Bounds on the lowest ²Σ⁺ and ⁴Σ⁺ levels of HeH₃²⁺ (line with spacings R, 2R/3 and R, R = 1.5 bohr)

Three electrons move in the continuum around fixed nuclei: H(1), He, H(2) and H(3) lie on a line in that order, with spacings R, 2R/3 and R, where R = 1.5. In atomic units Ĥ = h₁ + h₂ + h₃ + 1/r₁₂ + 1/r₁₃ + 1/r₂₃, with h = −∇²/2 − 1/r_H(1) − 2/r_He − 1/r_H(2) − 1/r_H(3). Energies omit the nuclear repulsion, 2/1 + 1/1.5 + 2/1.5 + 1/2.5 + 2/2.5 + 1/4 = 5.45. The point group is C∞v, of whose rotations about the z axis only multiples of 45° are used to sort the states. In each of the sectors ²Σ⁺ (totally symmetric) and ⁴Σ⁺, the levels are E₀ ≤ E₁ ≤ …, with each multiplet counted once. Enclose E₀.

Bounds are rounded outwards (lower ones and ρ down, upper ones up). Percentage gaps come from the printed numbers.

The simplest bound unites the centres. With the hydrogen-like g_A = −∇²/2 − 5/r_A, h = (1/5)g_H(1) + (2/5)g_He + (1/5)g_H(2) + (1/5)g_H(3), so dropping the repulsion and filling each g's shells gives at least −28.125 for doublets (1s² 2s) and −18.75 for quartets (1s 2s 2p). The states of h below −0.646 are counted by the eigenvalues above 1 of its Birman–Schwinger kernel. Expanding that in 2024 Sturmians, with a bound on the rest, shows that eigenvalue number 28 is at most 0.979, so there are only 27: 9×σ + 5×π + 3×δ + φ. Gaussian orbitals |i⟩ approximate those, and 3×π + 5×σ + δ more allow for correlation. Bounds on their residuals prove h ≥ Σ eᵢ|i⟩⟨i| − 0.646(1 − P), where P projects on all 40. These are the main ones used below, with their radius about the centre of charge, their mean inverse distance from each kind of centre (which shows where they sit) and their e:

orbital | √⟨r²⟩ | ⟨1/r_H(1)⟩ | ⟨1/r_He⟩ | ⟨1/r_H(2)⟩ | ⟨1/r_H(3)⟩ | e
1σ | 0.864 | 0.63 | 2.02 | 1.12 | 0.43 | −4.085
2σ | 1.60 | 0.64 | 0.80 | 1.07 | 0.72 | −2.570
3σ | 2.17 | 0.92 | 0.72 | 0.55 | 0.61 | −2.046
1π | 1.77 | 0.48 | 0.73 | 0.66 | 0.40 | −1.884
4σ | 2.4 | 0.37 | 0.66 | 0.60 | 0.77 | −1.504
5σ | 2.6 | 0.54 | 0.51 | 0.66 | 0.40 | −1.365
1δ | 2.9 | 0.34 | 0.42 | 0.40 | 0.32 | −1.097
6σ | 4.0 | 0.45 | 0.39 | 0.31 | 0.25 | −0.992
1φ | 4.3 | 0.24 | 0.27 | 0.27 | 0.24 | −0.698

Without repulsion a configuration has its bare energy, the sum of its e. Bazley's projection restores part of the repulsion: by Cauchy–Schwarz, 1/r₁₂ is at least the operator that is (Q r₁₂ Q)⁻¹ on a set Q of orbital pairs and 0 elsewhere. One use of it is to split Ĥ into pairs, as half the sum of hᵢ + hⱼ + 2/rᵢⱼ. Each term is then above −5.545 (³Σ⁺) as a triplet and −6.144 (¹Σ⁺) as a singlet. That gives (3/4)(−5.545 − 6.144) ≥ −8.767 for doublets, which have on average 3/2 pairs of each kind, and (3/2)(−5.545) ≥ −8.318 for quartets, whose three pairs are all triplets. With the three projected repulsions kept together, a state with an electron outside P is only known to lie above the other two electrons' bound plus that electron's −0.646. That is a ceiling on the bounds, at −7.075 − 0.646 = −7.721 for doublets and −6.070 − 0.646 = −6.716 for quartets. With all pairs in Q, the sectors with the lowest bounds are:

sector | lowest configuration | bare | configurations | E₀ ≥
²Σ⁺ | (1σ)² 2σ | −4.085 − 4.085 − 2.570 = −10.740 | 2368 | −8.480
²Π | (1σ)² 1π | −4.085 − 4.085 − 1.884 = −10.054 | 3464 | −7.874
²Δ | (1σ)² 1δ | −4.085 − 4.085 − 1.097 = −9.267 | 2650 | ceiling
²Φ | (1σ)² 1φ | −4.085 − 4.085 − 0.698 = −8.868 | 1861 | ceiling
²Σ⁻ | 1σ (1π)² | −4.085 − 1.884 − 1.884 = −7.853 | 1458 | ceiling
⁴Σ⁺ | 1σ 2σ 3σ | −4.085 − 2.570 − 2.046 = −8.701 | 984 | −7.258
⁴Π | 1σ 2σ 1π | −4.085 − 2.570 − 1.884 = −8.539 | 1632 | −6.959
⁴Σ⁻ | 1σ (1π)² | −4.085 − 1.884 − 1.884 = −7.853 | 802 | ceiling
⁴Δ | 1σ 2σ 1δ | −4.085 − 2.570 − 1.097 = −7.752 | 1220 | ceiling
⁴Φ | 1σ 2σ 1φ | −4.085 − 2.570 − 0.698 = −7.353 | 855 | ceiling

The next bare energies in ²Σ⁺ are (1σ)² 3σ at −10.216, (1σ)² 4σ at −9.674 and (1σ)² 5σ at −9.535. The next bare energies in ⁴Σ⁺ are 1σ 2σ 4σ at −8.159, 1σ 2σ 5σ at −8.020 and 1σ 2σ 6σ at −7.647. With Q limited to pairs of the lowest orbitals (45 s in all), the ceiling and the first two levels' bounds are:

orbitals | ²Σ⁺ ceiling | E₀ ≥ | E₁ ≥ | ⁴Σ⁺ ceiling | E₀ ≥ | E₁ ≥
2 | −7.850 | −9.251 | −8.709 | −6.778 | −8.168 | −7.637
3 | −7.824 | −8.683 | −8.618 | −6.753 | −7.612 | −7.473
5 | −7.818 | −8.677 | −8.611 | −6.753 | −7.612 | −7.473
7 | −7.802 | −8.586 | −8.227 | −6.737 | −7.312 | −7.084
13 | −7.798 | −8.579 | −8.222 | −6.735 | −7.310 | −7.082
18 | −7.790 | −8.570 | −8.207 | −6.733 | −7.298 | −6.837
27 | −7.789 | −8.566 | −8.205 | −6.731 | −7.296 | −6.786
33 | −7.755 | −8.530 | −8.151 | −6.725 | −7.276 | −6.772
40 | −7.721 | −8.480 | −8.111 | −6.716 | −7.258 | −6.750

For a normalized ψ of K symmetrized correlated Gaussians, λ = ⟨Ĥ⟩ is an upper bound and r = (Ĥ − λ)ψ is the residual. If λ < ρ ≤ E₁, then (Ĥ − E₀)(Ĥ − ρ) ≥ 0, which gives Temple's E₀ ≥ λ − ‖r‖²/(ρ − λ). Even with half its kinetic energy, h is certified to stay above −6.6. So with T the electrons' kinetic energy and any s > 0, Ĥ + c ≥ (T + s)/2 for c = 19.8 + s/2. Dividing the product by Ĥ + c discounts the residual's short wavelengths, and gives the weighted bound E₀ ≥ λ − μ(ρ + c)/(ρ − λ) for a certified μ ≥ 2⟨r|(T + s)⁻¹|r⟩. Both norms are rounded up far enough to cover the rounding of λ.

²Σ⁺ has ρ = −8.111, s = 5 and c = 22.3:

K | λ | ‖r‖² | μ | Temple's bound | weighted bound | seconds
4 | −8.187 | 8.05 | 0.249 | −114.2 | −54.675 | 0.4
8 | −8.297 | 5.97 | 0.136 | −40.4 | −18.672 | 0.8
16 | −8.349 | 4.66 | 0.0735 | −28.0 | −12.731 | 1.7
32 | −8.379 | 3.13 | 0.0311 | −20.1 | −10.026 | 4.6
64 | −8.391 | 1.99 | 0.0113 | −15.50 | −8.964 | 14
128 | −8.396 | 1.09 | 0.00363 | −12.23 | −8.577 | 50
256 | −8.3976 | 0.597 | 0.000839 | −10.49 | −8.4392 | 220

In the last row ρ − λ = 0.2866, so the weighted bound subtracts 0.000839·14.189/0.2866 ≤ 0.0416.

⁴Σ⁺ has ρ = −6.75, s = 5 and c = 22.3:

K | λ | ‖r‖² | μ | Temple's bound | weighted bound | seconds
4 | −7.014 | 6.33 | 0.210 | −31.0 | −19.384 | 0.3
8 | −7.147 | 4.89 | 0.115 | −19.5 | −11.652 | 0.7
16 | −7.197 | 3.44 | 0.0561 | −14.90 | −9.149 | 1.8
32 | −7.222 | 2.53 | 0.0240 | −12.59 | −8.013 | 4.9
64 | −7.232 | 1.46 | 0.00782 | −10.27 | −7.485 | 16
128 | −7.2361 | 0.866 | 0.00213 | −9.02 | −7.3043 | 61
256 | −7.2369 | 0.404 | 0.000480 | −8.067 | −7.2523 | 230

In the last row ρ − λ = 0.4869, so the weighted bound subtracts 0.000480·15.55/0.4869 ≤ 0.0154.

Here are the lower bounds together. In brackets is each one's gap to the best upper bound, relative to the ionization energy (the ion's ground energy, from a separate trial function, less this level's upper bound: −7.009 + 8.397 = 1.388 for ²Σ⁺) and the mean electron repulsion (1.352 for ⁴Σ⁺).

method | ²Σ⁺ | ⁴Σ⁺
united centres | −28.125 (1421%) | −18.75 (852%)
bare | −10.740 (169%) | −8.701 (108%)
pairs | −8.767 (27%) | −8.318 (80%)
Bazley, 40 orbitals | −8.480 (5.9%) | −7.258 (1.6%)
Temple | −10.49 (151%) | −8.067 (61%)
weighted | −8.4392 (3.0%) | −7.2523 (1.1%)
E₀ ∈ | [−8.4392, −8.3976] | [−7.2523, −7.2369]

⁴Σ⁺ − ²Σ⁺ is in [1.1453, 1.2023], and the first row whose bound on ⁴Σ⁺ proves that order is "pairs". Adding 5.45 for the centres puts ²Σ⁺ above −2.990, at least 0.357 above separated ground-state He + H + H⁺ + H⁺ (at most −(2 − 5/16)² − 1/2 ≤ −3.347, by a screened 1s² trial function). Adding 5.45 for the centres puts ⁴Σ⁺ above −1.803, at least 1.197 above separated ground-state He⁺ + H + H + H⁺ (−2 − 1/2 − 1/2 = −3). The lowest doublet is ²Σ⁺, as the same methods give ²Π ≥ −7.874 and at least −7.721 in every other sector. The lowest quartet is ⁴Σ⁺, as the same methods give ⁴Π ≥ −6.959 and at least −6.716 in every other sector. The last trial functions have these means, which are not bounds (Σ runs over the electrons or their pairs, and equivalent centres are averaged):

state | kinetic energy | r₁₂ | Σ1/rᵢⱼ | Σ1/r_H(1) | Σ1/r_He | Σ1/r_H(2) | Σ1/r_H(3)
²Σ⁺ | 4.252 | 1.99 | 2.040 | 1.817 | 4.084 | 2.913 | 1.791
⁴Σ⁺ | 4.317 | 2.71 | 1.352 | 2.107 | 3.250 | 2.478 | 1.821